Is there a gap in a dipole-conserving chain of thin-torus type?

Each site of an infinite chain has the states |0⟩, |1⟩, and H = Σhᵢ, where hᵢ acts on 4 consecutive sites as P₁ + (1/4)P₂, with orthogonal projectors on
P₁: 3|0110⟩ − |1001⟩
P₂: the span of |0101⟩, |0111⟩, |1010⟩, |1011⟩, |1101⟩, |1110⟩, |1111⟩
Bound Δ, the infimum of the positive spectrum over all finite defects and domain walls between zero-energy states.

All bounds are rounded outwards (lower ones down, upper ones up). The percentage width comes from the printed bounds, as does the percentage after “at least”, which is rounded down.

The moves conserve the count N(1). Up to period 3, the repeating pattern on which no term acts is 0.

Upper bounds. H maps a finite defect in such patterns only to other shapes and positions of it, and any positive level among these is at least Δ. A search of hundreds of defects for low levels gave these examples:
- …000 11 000… and …000 1001 000… form a closed class, which stays in place. On it 10H = [[9,−3], [−3,1]]. Here there is 1 zero mode, and the next level is 1.
- …000 1011 000…, …000 11001 000… and …000 100101 000… form a closed class, which stays in place. On it 10H = [[14,−3,0], [−3,10,−3], [0,−3,6]]. Here the lowest level is (10 − √34)/10 ≤ 0.4170.
- …000 1100011 000…, …000 10010011 000…, …000 11001001 000…, …000 10001101 000…, …000 10110001 000… and …000 100101001 000… form a closed class, which stays in place. On it 10H = [[18,−3,−3,0,0,0], [−3,11,0,−3,0,−3], [−3,0,11,0,−3,−3], [0,−3,0,14,0,0], [0,0,−3,0,14,0], [0,−3,−3,0,0,7]]. Here the lowest level is at most 0.359652, a root of 1000x⁴ − 5000x³ + 8600x² − 5821x + 1197.

On 5 sites, h₁+h₂ splits the strings on which it acts into connected classes:
00101 (and 3 more with this spectrum): 1/4
00110 01001 (and 1 more with this spectrum): [[9,−3], [−3,1]]/10, eigenvalues 0, 1
01010 (and 10 more with this spectrum): 1/2
01101 10011 (and 1 more with this spectrum): [[23,−6], [−6,2]]/20, characteristic polynomial 40x² − 50x + 1, eigenvalues (25 − 3√65)/40, (25 + 3√65)/40

On 7 sites, h₁+h₂+h₃+h₄ has these lowest classes:
0000101 (and 7 more with this spectrum): 1/4
0001101 0010011 (and 1 more with this spectrum): [[23,−6], [−6,2]]/20, characteristic polynomial 40x² − 50x + 1, eigenvalues (25 − 3√65)/40, (25 + 3√65)/40
0010110 0011001 0100101 (and 1 more with this spectrum): [[28,−6,0], [−6,20,−6], [0,−6,7]]/20, characteristic polynomial (20x − 19)(20x² − 36x + 7), eigenvalues (9 − √46)/10, 19/20, (9 + √46)/10
0011010 0100110 0101001 (and 1 more with this spectrum): [[14,−3,0], [−3,10,−3], [0,−3,6]]/10, characteristic polynomial (x − 1)(50x² − 100x + 33), eigenvalues (10 − √34)/10, 1, (10 + √34)/10
0011011 0100111 (and 1 more with this spectrum): [[28,−6], [−6,7]]/20, characteristic polynomial 20x² − 35x + 8, eigenvalues (35 − 3√65)/40, (35 + 3√65)/40
0110101 1001101 1010011 (and 1 more with this spectrum): [[33,−6,0], [−6,25,−6], [0,−6,7]]/20, characteristic polynomial 1600x³ − 5200x² + 4636x − 867, eigenvalues 0.253, 1.17, 1.83
1011011 1100111 (and 1 more with this spectrum): [[33,−6], [−6,7]]/20, characteristic polynomial 80x² − 160x + 39, eigenvalues (20 − √205)/20, (20 + √205)/20

A short certificate, checked exactly, is M = 0.26{h₁,h₂} + 0.5{h₂,h₃} + 0.24{h₃,h₄} + 0.5{h₁,h₃} + 0.5{h₂,h₄} + {h₁,h₄} + ΣᵢΣ_P aᵢ(P) g(P) Pᵢ ≥ 0, where h = Σg(P) P:
projector | g | a₁, a₂, a₃, a₄ | g − Σa
P₁ | 1 | 0.32, 0.1, 0.1, 0.33 | 0.15
P₂ | 1/4 | 0.16, −0.11, −0.1, 0.15 | 0.15
The anticommutators have total weight 1 at each distance up to 3, as in H², and farther terms commute and have products ≥ 0. So the translates of M add up to at most H² − 0.15H, and Δ ≥ 0.15. On the tightest classes of connected states on which a term acts, M is
0000101 (and 3 more with this spectrum): 3/80
0001101 0010011: [[471,−96], [−96,20]]/2000, eigenvalues 0.000208, 0.245
0010100 (and 1 more with this spectrum): 1/100
0010110 0011001 0100101: [[1280,−579,90], [−579,426,−165], [90,−165,145]]/2000, eigenvalues 0.0124, 0.119, 0.795
0011010 0100110 0101001: [[1165,−480,90], [−480,794,−453], [90,−453,306]]/2000, eigenvalues 0.00290, 0.337, 0.793
0011011 0100111: [[233,−57], [−57,29]]/400, characteristic polynomial 40000x² − 26200x + 877, eigenvalues 0.0354, 0.620
0101100 0110010 1001010: [[1170,−480,90], [−480,776,−447], [90,−447,299]]/2000, eigenvalues 0.000542, 0.332, 0.790
0101101 0110011 1001011: [[1836,−516,90], [−516,776,−447], [90,−447,299]]/2000, eigenvalues 0.00433, 0.410, 1.04
0110100 1001100 1010010: [[1280,−576,90], [−576,424,−165], [90,−165,150]]/2000, eigenvalues 0.0137, 0.120, 0.793
1010110 1011001 1100101: [[2450,−879,90], [−879,840,−204], [90,−204,145]]/2000, eigenvalues 0.0376, 0.256, 1.42
1011000 1100100: [[494,−99], [−99,20]]/2000, eigenvalues 0.0000769, 0.257
1011010 1100110 1101001: [[1854,−519,90], [−519,794,−453], [90,−453,306]]/2000, eigenvalues 0.00666, 0.418, 1.05
1101100 1110010: [[234,−57], [−57,30]]/400, eigenvalues 0.0379, 0.622

Lower bounds. Let εₘ be the least nonzero level of m consecutive terms with open ends. Terms more than 3 apart commute, so their products are ≥ 0, and ‖h‖ ≤ 1. Squaring the block and adding its translates, as Knabe did, then gives Δ ≥ (mεₘ − 3²)/(m − 3), which no length below makes positive. More flexibly, a semidefinite program makes Σᵢⱼhᵢhⱼ/(m − |i − j|) − γΣhᵢ/m + Y⊗1 − 1⊗Y ≥ 0 on the block, where Y acts on the excited states of m − 1 terms, within each class of strings that they connect. Over all translates Y cancels and only distant products are missing, so H² ≥ γH and Δ ≥ γ.
m | largest matrix | εₘ ≥ | in the class of | unknowns in Y | γ | seconds
4 | 3 | 0.0203 | 0001101 | 58 | 0.250 | 0.3
5 | 6 | 0.0183 | 01100011 | 138 | 0.334 | 0.7
6 | 6 | 0.0183 | 001100011 | 327 | 0.3535 | 1
7 | 10 | 0.0183 | 0001100011 | 760 | 0.3570 | 3
8 | 10 | 0.0183 | 00001100011 | 1756 | 0.359651 | 9
9 | 20 | 0.0183 | 000001100011 | – | not run | 0.8

What mattered at m = 8. Each version of that inequality is limited by a worst block state (uncertified), whose products at distance 0, 1, … add up to about the best γ, in units of its energy. With Y = 0 it has 39, 11, ≈0, <1, <1, ≈0, 11, 39% of its energy on successive terms (averaged over degenerate states), whereas Y forces equal shares.
version | % of its energy in the leading parts of h | products by distance | γ
Y = 0 | P₂: 77, P₁: 23 | 0.420, −0.448, ≈0, −0.011, ≈0, ≈0, ≈0, ≈0 | none
no products beyond distance 3 | P₂: 80, P₁: 20 | 0.402, 0.194, −0.155, −0.161 | 0.280
full | P₂: 84, P₁: 16 | 0.373, 0.203, −0.107, −0.112, ≈0, 0.002, ≈0, ≈0 | 0.359651

So 0.359651 ≤ Δ ≤ 0.359652, a width of under 0.001% of the upper bound. The level ε₉ ≤ 0.0184, with 40, 10, ≈0, ≈0, <1, ≈0, ≈0, 10, 40% of its energy on successive terms (averaged over its degenerate states), lies at least 94% below Δ: the ends put it inside the bulk gap.